CN¹²⁺ at a bond length of 0.3: a moment bootstrap for the energy, and which identities to add

An electron moves around two fixed nuclei on the z axis: A, of charge 7, at z = −0.15, and B, of charge 6, at z = 0.15. Its distances are a from A and b from B. E is the ground-state energy. In atomic units, without the constant Coulomb energy between A and B,
  H = −∇²/2 + V, with V = −7/a − 6/b.
A large variational calculation gives E ≈ −47.4529 (computed), and the continuum starts at 0. The task is to prove a lower bound without a basis set.

Use the prolate spheroidal coordinates λ = 10(a + b)/3 and μ = 10(a − b)/3, and let p = λ² − μ², so that λ ≥ 1, −1 ≤ μ ≤ 1 and V = 20μ/(3p) − 260λ/(3p). The lowest state is unique and has no nodes, so it is a function of λ and μ. With Δ = ∇²,
  |∇λ|² = 400(λ² − 1)/(9p), |∇μ|² = 400(1 − μ²)/(9p), ∇λ·∇μ = 0, Δλ = 800λ/(9p), Δμ = −800μ/(9p).

Let ψ be the lowest state, ⟨X⟩ the mean of X with weight |ψ|², and g = ∇ ln ψ. For any function f, ⟨f(H − E)⟩ = 0, which after integrating by parts reads
  ⟨f|g|²/2 + f(V − E) − Δf/4⟩ = 0.
For any vector field Y, integrating by parts gives
  ⟨Y·g + div Y/2⟩ = 0,
where div(h∇v) = ∇h·∇v + hΔv. Here Y and ∇f must stay bounded near the charges, have no jumps, and grow at most like a power, so that no boundary term is left. The bootstrap keeps a few of these identities, forgets that they come from a wave function, and allows any probability distribution of the configuration and of g that satisfies them. The bound is the lowest energy of any allowed distribution. An identity that this distribution already satisfies can't improve it alone. One that it violates may not either, if other distributions tie with it. To prove a bound, add the identities with multipliers, so that f and Y become sums. Completing the square in g gives
  ⟨f(V − E) − Δf/4 + div Y/2 − |Y|²/(2f)⟩ ≤ 0, provided that f ≥ 0.
So if the function in these brackets is nowhere negative with E₀ in place of E, then (E − E₀)⟨f⟩ ≥ 0, and E ≥ E₀. “Proved” means that this was verified rigorously for all configurations by Bernstein subdivision. Proved bounds are rounded down, and the gaps and their percentages come from the bounds and E as printed. Limits are for ε → 0⁺, and a vanishing probability can still add to a mean that is large there. The distributions are rounded, so they meet even the kept identities only to within about 3% of their terms.

Each round scans a list of 28 simple identities for single additions, taking each f with its matching Y. It also looks for groups, by adding all the identities up to some degree and, if they gain, dropping the least useful in turn. It sets aside additions that gain too little, are numerically doubtful, or would bring more than 6 new identities or 17 in all. Of the rest it keeps the one with the largest estimate of ln(old gap/new gap)/(n + 1), even if another has a better bound. Here n is the number of identities added, and the gap is to the computed E. Any other additions shown are picked afterwards, and only if their bounds are worse and don't nearly tie. The tests on the distributions also come afterwards, and play no part in the choice.

Start with (1) and (2):
  (1) f = 1: ⟨|g|²⟩/2 + 20⟨μ/p⟩/3 − 260⟨λ/p⟩/3 − E = 0.
  (2) Y = ∇λ: ⟨∇λ·g⟩ + 400⟨λ/p⟩/9 = 0.
With f = 1 and Y = 2.1∇λ, E ≥ −98 is proved, which leaves a gap of 51 to the computed E.
The allowed distribution with the lowest energy is about this one (computed), which no wave function has:
  probability 1 at λ = 1/ε + 1, μ = 0 (far away, in the midplane), with g = −2.1∇λ
  probability 4.2ε at λ = 1, μ = ε − 1 (at A), with g = −2.1∇λ

Round 1. Some of the candidate identities, tested on this distribution with E = −98:
  (3) Y = μ∇μ: ⟨μ∇μ·g⟩ + 200⟨1/p⟩/9 − 200⟨μ²/p⟩/3 = 0.
    Here the left side is 0 + 47 − 140 ≈ −93.
  (4) f = λ: ⟨λ|g|²⟩/2 − 200⟨λ/p⟩/9 − 260⟨λ²/p⟩/3 + 20⟨λμ/p⟩/3 − E⟨λ⟩ = 0.
    Here the left side tends to +∞.
  (5) Y = λ∇λ: ⟨λ∇λ·g⟩ + 200⟨λ²/p⟩/3 − 200⟨1/p⟩/9 = 0.
    Here the left side tends to −∞.
  (6) f = μ: ⟨μ|g|²⟩/2 + 200⟨μ/p⟩/9 − 260⟨λμ/p⟩/3 + 20⟨μ²/p⟩/3 − E⟨μ⟩ = 0.
    Here the left side is 0 − 47 + 182 + 14 + 0 ≈ 149.
  (7) Y = μ∇λ: ⟨μ∇λ·g⟩ + 400⟨λμ/p⟩/9 = 0.
    Here the left side is 0 − 93.3 ≈ −93.3.
  (8) Y = ∇μ: ⟨∇μ·g⟩ − 400⟨μ/p⟩/9 = 0.
    Here the left side is 0 + 93.3 ≈ 93.3.
Adding identities to those kept so far would give (computed):
  (3): E ≥ −52
  (4) and (5): E ≥ −95
  (6) and (7): E ≥ −88
  (8): E ≥ −84
Keep (3). With f = 1 and Y = 1.4∇λ − 0.86μ∇μ, E ≥ −51.7 is proved, which leaves a gap of 4.2.
The allowed distribution with the lowest energy is about this one (computed), which no wave function has:
  probability 1 at λ = 1.42, μ = −0.69 (0.11 from A), with g = −1.4∇λ − 0.593∇μ

Round 2. Some of the candidate identities, tested on this distribution with E = −51.7:
  (9) Y = λ∇μ: ⟨λ∇μ·g⟩ − 400⟨λμ/p⟩/9 = 0.
    Here the left side is −12.7 + 28.3 ≈ 15.6.
  (8) as above.
    Here the left side is −9.0 + 19.9 ≈ 10.9.
  (7) as above.
    Here the left side is 28.3 − 28.3 ≈ 0.0.
Adding identities to those kept so far would give (computed):
  (9): E ≥ −49.6
  (8): E ≥ −49.5
  (7): no gain (meaning under about 1% of what is left to gain)
Keep (8). With f = 1 and Y = 1.34∇λ + (0.22 − 0.722μ)∇μ, E ≥ −49.5 is proved, which leaves a gap of 2.0.
The allowed distribution with the lowest energy is about this one (computed), which no wave function has:
  probability 0.85 at λ = 1.44, μ = −0.62 (0.12 from A), with g = −1.34∇λ − 0.668∇μ
  probability 0.15 at λ = 1.44, μ = 0.92 (0.078 from B), with g = −1.34∇λ + 0.444∇μ

Round 3. Some of the candidate identities, tested on this distribution with E = −49.5:
  (9) as above.
    Here the left side is −12.7 + 12.8 ≈ 0.1.
  (10) Y = μ²∇μ: ⟨μ²∇μ·g⟩ + 400⟨μ/p⟩/9 − 800⟨μ³/p⟩/9 = 0.
    Here the left side is −3.22 − 8.87 + 2.20 ≈ −9.89.
  (6) as above.
    Here the left side is −10.4 − 4.4 + 24.9 + 2.0 − 19.3 ≈ −7.2.
  (7) as above.
    Here the left side is 12.8 − 12.8 ≈ 0.0.
Adding identities to those kept so far would give (computed):
  (9): no gain
  (10): E ≥ −48.96
  (6) and (7): E ≥ −49.06
  (7): no gain
Keep (10). With f = 1 and Y = 1.33∇λ + (0.205 − 0.75μ − 0.1μ²)∇μ, E ≥ −48.97 is proved, which leaves a gap of 1.5.
One more round was tried, but did not end in a better proved bound.

With 5 identities, the gap is 3.0% of the first one, and 3.2% of the binding energy.